Is the ground state in a magnetic field rotationally symmetric?

(a) A particle in the plane has H = −∇² − BL + B²r²/4 + v, with L its angular momentum, B = 2 and v = 4r² − 4r. Let E(m) be its lowest energy with L = m. Without a field the ground state has m = 0. Prove or refute that it still has.
(b) As in (a), with v = 4r² − 16r.

Bounds are rounded outwards (lower ones down, upper ones up). Differences and percentages come from the rounded numbers as printed.

(a) For ψ = rᵐe^(imθ)f(r) with m ≥ 0, f is a radial function in 2m + 2 dimensions with V = v + B²r²/4 − mB, and E(−m) = E(m) + 2mB.

For m = 0, V = 5r² − 4r. The state ψ = e^(−a²r²/2) has ⟨rⁿ⁺²⟩/⟨rⁿ⟩ = (n + 2)/(2a²) and ⟨r⟩ = √π/(2a), and kinetic energy a². So ⟨H⟩ = a² + 5/a² − 2√π/a, which has a minimum near a = 1.28, and a = 4/3 gives E(0) ≤ 16/9 + 45/16 − 3√π/2 = 661/144 − 3√π/2 < 1.94.

For m = 1, V = 5r² − 4r − 2. For real W(r), integrating ‖f′ + Wf‖² by parts gives H = A†A + U, with A = d/dr + W and U = V + div W − W², where div W = W′ + 3W/r (it is enough to treat f that vanish near r = 0). As A†A ≥ 0, E(1) ≥ inf U, and a number lies under U if the difference can be written with no negative term. With W = ar, U = (5 − a²)r² − 4r + 4a − 2, and inf U is largest near a = 1.77. For W = 5r/3,
  div W = 20/3 and W² = 25r²/9
  U = 20r²/9 − 4r + 14/3
  U − 43/15 = 20r²/9 − 4r + 9/5 = (20/9)(r − 9/10)² ≥ 0
so E(1) ≥ 43/15 > 2.86.

With the same W, each further unit of m adds 2W/r − B = 4/3 to U. So the bound holds for every m ≥ 1, and the claim is true here.

Uncertified, the levels for m = 0 to 2 are 1.910, 3.186 and 4.766. The proved E(1) − E(0) ≥ 2.86 − 1.94 = 0.92 is 72% of the numerical difference.

(b) For m = 3, V = 5r² − 16r − 6. The state f = e^(−a²r²/2) has ⟨rⁿ⁺²⟩/⟨rⁿ⟩ = (n + 8)/(2a²) and ⟨r⟩ = 35√π/(32a), and kinetic energy 4a². So ⟨H⟩ = 4a² + 20/a² − 35√π/(2a) − 6, which has a minimum near a = 1.02, and a = 1 gives E(3) ≤ 4 + 20 − 35√π/2 − 6 = 18 − 35√π/2 < −13.01.

For m = 0, V = 5r² − 16r. For real W(r), integrating ‖ψ′ + Wψ‖² by parts gives H = A†A + U, with A = d/dr + W and U = V + div W − W², where div W = W′ + W/r (it is enough to treat ψ that vanish near r = 0). As A†A ≥ 0, E(0) ≥ inf U, and a number lies under U if the difference can be written with no negative term. With W = ar, U = (5 − a²)r² − 16r + 2a, and inf U is largest near a = 0.369. For W = r/2,
  div W = 1 and W² = r²/4
  U = 19r²/4 − 16r + 1
  U + 25/2 = 19r²/4 − 16r + 27/2 = (19/4)(r − 32/19)² + 1/38 ≥ 0
so E(0) ≥ −25/2 = −12.5.

So the claim is false. Uncertified, the levels for m = 0 to 5 are −10.713, −12.152, −12.881, −13.170, −13.157 and −12.922. The proved E(0) − E(3) ≥ −12.5 + 13.01 = 0.51 is 21% of the numerical difference.